Moment hierarchy for a compass-type model on a four-coordinated cubic net, K = (−1, −0.4)

Spins 1/2 with Pauli matrices σ = (X, Y, Z) sit on an infinite four-coordinated cubic net. Its 3D cell has twelve sites (A1 to A4, B1 to B8), and B6(0,−1,0) is B6 shifted by (0,−1,0) cells. Each cell's 24 bonds form two symmetry classes:
class 1, K₁ = −1: x-bonds A1–B1, A1–B5, A2–B2, A2–B4, A3–B3, A3–B8, A4–B6(0,−1,0), A4–B7; y-bonds A1–B2, A1–B3, A2–B1, A2–B7, A3–B5, A3–B6(0,−1,0), A4–B4, A4–B8 (making 12-site groups)
class 2, K₂ = −0.4: z-bonds B1–B3(−1,0,0), B1–B4(0,0,1), B2–B5(0,1,0), B2–B7(1,1,1), B3–B6(1,0,1), B4–B6, B5–B8(0,0,1), B7–B8(−1,0,0) (making squares)
H = Σ K σᵞᵢσᵞⱼ counts each bond once. Here γ is the bond's own axis. Bound the ground-state energy per site, e.

Bounds and proved ranges are rounded outwards (lower ends down, upper ends up). Gaps and percentages come from the printed numbers.

Let k₁, k₂ be the means of ⟨σᵞσᵞ⟩ over each class. Then e = −(4/3)k₁ − (4/15)k₂. A symmetry that permutes the bonds' axes permutes X, Y and Z with them, by a rotation that includes time reversal if the permutation is odd. Squares give a first bound. Products are symmetrized, so that anticommuting strings cancel, and a string outside H is bounded by ±1.
Call B1 site 0 and A1, A2, B3(−1,0,0), B4(0,0,1) sites 1 to 4, with T₁ = X₀X₁+Y₀Y₂ and T₂ = Z₀Z₃+Z₀Z₄. For V = −1.5 + T₁ + 0.2 T₂,
  0 ≤ V² = 2.25 − 3T₁ − 0.6 T₂ + T₁² + 0.4 T₁T₂ + 0.04 T₂².
On average T₁ = 2k₁, T₂ = 2k₂, T₁² = 2, T₁T₂ = 0 and T₂² ≤ 4, so −6k₁ − 1.2 k₂ ≥ −4.41.
Multiplying by 2/9 gives e ≥ −0.9800.

Any state bounds e from above. These repeat a unit along the given cell vectors, perhaps with commuting or disjoint gates on top, so that interval arithmetic can evaluate them on the infinite lattice.
optimized unit | repeated by | e ≤
twelve unentangled spins | (1,0,0) (0,1,0) (0,0,1) | −0.6666
twelve spins with 24 commuting gates exp(−iθSᶻSᶻ), one a bond, in local axes | (1,0,0) (0,1,0) (0,0,1) | −0.7982
two 12-site clusters | (1,1,0) (1,0,1) (0,1,1) | −0.8179
two 12-site clusters joined by four 4-site gates | (1,1,2) (1,0,0) (0,1,0) | −0.8236

The matrix ⟨P†Q⟩ over any list of operators is positive semidefinite in every state. A ground state averaged over symmetries keeps its energy, so entries can be equated under translations and 16 point operations, and many vanish or coincide by spin symmetries and time reversal. Optimizing over the remaining entries, or moments, is a semidefinite program, whose dual certificate is verified in interval arithmetic. Lists are centred on A1 and B1, with 1 included, and reach is the sum of an operator's sites' distances from the centre, in bonds. For example, with A1, B1, B2, B5 as sites 0 to 3, the matrix's real part includes
P \ Q | X₀ | X₁ | X₃ | iZ₀Y₂
X₀ | 1 | k₁ | k₁ | k₁
X₁ | k₁ | 1 | ⟨X₁X₃⟩ | 0
X₃ | k₁ | ⟨X₁X₃⟩ | 1 | 0
iZ₀Y₂ | k₁ | 0 | 0 | 1

rung | operators added (how many at each centre) | moments | e ≥ | relative gap to −0.8236 | uncertified k₁, k₂ | seconds
1 | X, Y, Z to reach 1 (15+15); H's own bond strings to reach 1 (4+4) | 4 | −0.9799 | 19% | 0.68, 0.27 | <0.1
2 | X, Y, Z to reach 6 (729+729); H's own bond strings to reach 7 (104+104) | 598 | −0.9799 | 19% | 0.68, 0.27 | 0.4
3 | other Pauli strings on bonds to reach 11 (3008+3008) | 619 | −0.9246 | 12% | 0.63, 0.33 | 0.4
4 | products of spins two steps apart to reach 4 (522+522) | 952 | −0.9023 | 9.6% | 0.60, 0.39 | 1
5 | three-spin products to reach 5 (864+864) | 1258 | −0.8736 | 6.1% | 0.59, 0.32 | 3
6 | H's own bond strings to reach 9 (208+208); products of spins two steps apart to reach 10 (6138+6138); three-spin products to reach 8 (2592+2592) | 4421 | −0.8721 | 5.9% | 0.59, 0.31 | 59
Three-spin products live on connected triples.

Starting from rung 5's −0.8736, each group of operators is either dropped or extended by one shell, and the extensions' gains were used to choose rung 6:
operators | e ≥ if dropped | next reach (how many) | moments | e ≥ if extended
X, Y, Z | −0.8756 | not run | – | –
H's own bond strings | −0.8772 | 9 (208+208) | 2040 | −0.8734
other Pauli strings on bonds | −0.8765 | not run | – | –
products of spins two steps apart | −0.8809 | 6 (1404+1404) | 1501 | −0.8728
three-spin products | −0.9023 | 6 (1728+1728) | 2001 | −0.8728
Dropping three-spin products costs most, 0.0287 or 57% of that rung's gap. Adding other Pauli strings on bonds gained 0.0553 at first, but only 0.0029 of that is lost by dropping them now.

Rung 6 raises the −0.9800 worked out above to −0.8721, with a separate certificate that isn't printed. So −0.8721 ≤ e ≤ −0.8236, which is 0.1570 to 0.2055 below the unentangled state's −0.6666. Diagonalizing 12 sites with periods (1,0,0) (0,1,0) (0,0,1) gives an uncertified −0.8377. Minimizing and maximizing a mean under rung 5 and e ≤ −0.8236 bounds it too.
symmetry-averaged mean | rung 6, uncertified | best trial state | proved range
k₁ | 0.591 | 0.582 | 0.505 to 0.617
k₂ | 0.315 | 0.180 | 0.006 to 0.564

At other values of K₂, rung 5 and a state with commuting gates, its repeating unit and angles chosen afresh for each row, give these bounds, beside the rung's uncertified means:
K₂ | e ≥ | e ≤ | relative gap | k₁ | k₂
−1 | −1.0492 | −0.9488 | 11% | 0.51 | 0.55
−0.8 | −0.9807 | −0.8695 | 13% | 0.54 | 0.48
−0.6 | −0.9219 | −0.8251 | 12% | 0.57 | 0.40
−0.2 | −0.8385 | −0.7819 | 7.2% | 0.61 | 0.20
0 | −0.8220 | −0.7813 | 5.2% | 0.62 | 0.00
0.4 | −0.8736 | −0.7982 | 9.4% | 0.59 | −0.32